A parabolic quantum dot with Rashba coupling in a magnetic field

An electron in the continuum plane has H = ½π² + 2r² + 2(σ_xπ_y − σ_yπ_x), with π = p + 1.5(−y, x) for a field B = 3, Pauli matrices σ and ħ = m = e = 1. Enclose E, the lowest level with J = L_z + σ_z/2 = −1/2.

Bounds, including intermediate ones, are rounded outwards (lower ones down, upper ones up). Relative gaps and percentages come from the printed numbers.

The Fock–Darwin frequencies are Ω = √(4 + 2.25) = 2.5 and Ω ± B/2 = 4 and 1. With n₊ and n₋ circular quanta, L_z = n₊ − n₋ and the energy is 2.5 + 4n₊ + n₋. The coupling raises n₊ while turning ↑ to ↓, with the squared element (2·4)²(n₊ + 1)/2.5 = 25.6(n₊ + 1), and raises n₋ while turning ↓ to ↑, with 1.6(n₋ + 1). The sector is a chain with energies aᵢ and bonds bᵢ from i to i + 1:
i | n₊, n₋, spin | aᵢ | bᵢ²
0 | 0, 0, ↓ | 2.5 | 1.6
1 | 0, 1, ↑ | 3.5 | 25.6
2 | 1, 1, ↓ | 7.5 | 3.2
3 | 1, 2, ↑ | 8.5 | 51.2
4 | 2, 2, ↓ | 12.5 | 4.8
5 | 2, 3, ↑ | 13.5 | 76.8
6 | 3, 3, ↓ | 17.5 | 6.4
7 | 3, 4, ↑ | 18.5 | 102.4
8 | 4, 4, ↓ | 22.5 | 8
9 | 4, 5, ↑ | 23.5 | 128

Read as a gauge field, the coupling costs 4, and the diamagnetic inequality gives H ≥ 2 − 4 = −2. Completing a square on each mode instead leaves 2.5 − 6.4 for ↑ and 2.5 − 1.6 for ↓, so H ≥ −3.9.

Cutting the chain gives upper bounds. For lower bounds, Cauchy–Schwarz trades each bond b of the tail for shifts −w and −b²/w of its two sites. If the tail then stays above ε, there are at most as many levels below ε as negative pivots dᵢ = aᵢ − ε − bᵢ²/dᵢ₊₁.

Keep 4 sites, with w alternating between 5.2 and 0.56 from b₃ on. Site 4 becomes 12.5 − 0.56 − 51.2/5.2 ≥ 2.09, and site 5 becomes 13.5 − 5.2 − 4.8/0.56 ≥ −0.28. Every two sites these rise by 0.077 and 2.1. At ε = −0.57:
  d₃ = 9.07 − 5.2 ≈ 3.87
  d₂ = 8.07 − 3.2/3.87 ≈ 7.2431
  d₁ = 4.07 − 25.6/7.2431 ≈ 0.5356
  d₀ = 3.07 − 1.6/0.5356 ≈ 0.083
With no negative pivots, E ≥ −0.57. The plain cut at ε = −0.42 has
  d₃ = 8.92
  d₂ = 7.92 − 3.2/8.92 ≈ 7.56126
  d₁ = 3.92 − 25.6/7.56126 ≈ 0.53432
  d₀ = 2.92 − 1.6/0.53432 ≈ −0.074
With one negative pivot, E ≤ −0.42.

Keep 8 sites, with w alternating between 5.2 and 0.43 from b₇ on. Site 8 becomes 22.5 − 0.43 − 102.4/5.2 ≥ 2.377692, and site 9 becomes 23.5 − 5.2 − 8/0.43 ≥ −0.304652. Every two sites these rise by 0.077 and 1.3. At ε = −0.510087:
  d₇ = 19.010087 − 5.2 ≈ 13.81009
  d₆ = 18.010087 − 6.4/13.81009 ≈ 17.546658
  d₅ = 14.010087 − 76.8/17.546658 ≈ 9.633185
  d₄ = 13.010087 − 4.8/9.633185 ≈ 12.51180943
  d₃ = 9.010087 − 51.2/12.51180943 ≈ 4.91795306
  d₂ = 8.010087 − 3.2/4.91795306 ≈ 7.35940979
  d₁ = 4.010087 − 25.6/7.35940979 ≈ 0.53154718
  d₀ = 3.010087 − 1.6/0.53154718 ≈ 0.0000061
With no negative pivots, E ≥ −0.510087. The plain cut at ε = −0.510067 has
  d₇ = 19.010067
  d₆ = 18.010067 − 6.4/19.01007 ≈ 17.673403
  d₅ = 14.010067 − 76.8/17.673403 ≈ 9.664554
  d₄ = 13.010067 − 4.8/9.664554 ≈ 12.5134067
  d₃ = 9.010067 − 51.2/12.5134067 ≈ 4.9184554
  d₂ = 8.010067 − 3.2/4.9184554 ≈ 7.35945624
  d₁ = 4.010067 − 25.6/7.35945624 ≈ 0.53154914
  d₀ = 3.010067 − 1.6/0.53154914 ≈ −0.0000028
With one negative pivot, E ≤ −0.510067.

In exact arithmetic, with gaps relative to the oscillator energy 2.5:
sites | first w | lower | upper | relative gap | seconds
1 | 4.5 | −2.1 | 2.6 | 1.9 | 0.02
2 | 5.2 | −2.1 | 1.7 | 1.5 | 0.04
3 | 0.84 | −0.57 | −0.33 | 0.096 | 0.05
4 | 5.2 | −0.57 | −0.42 | 0.060 | 0.04
5 | 0.56 | −0.5109 | −0.5045 | 0.0026 | 0.04
6 | 5.2 | −0.5107 | −0.5082 | 0.0010 | 0.04
8 | 5.2 | −0.510087 | −0.510067 | 8.0e-6 | 0.04
10 | 5.2 | −0.510083138 | −0.510083051 | 3.5e-8 | 0.04

The eigenstate's weights on sites 0 to 7 are about 0.1019, 0.5768, 0.2726, 0.0361, 0.0118, 6.1e-4, 1.5e-4 and 4.6e-6 (uncertified). They give ⟨σ_z⟩ ≈ 0.227. Second-order perturbation theory from site 0 gives 2.5 − 1.6/1 ≈ 0.900, which is above the best upper bound by 56% of 2.5.

The lowest level at six values of J:
J | without the coupling | lower | upper
3/2 | 6.5 | 0.95525 | 0.95526
1/2 | 2.5 | −1.05920 | −1.05919
−1/2 | 2.5 | −0.51009 | −0.51008
−3/2 | 3.5 | 0.12708 | 0.12709
−5/2 | 4.5 | 0.81450 | 0.81451
−7/2 | 5.5 | 1.53556 | 1.53557
Of these, J = 1/2 is the lowest.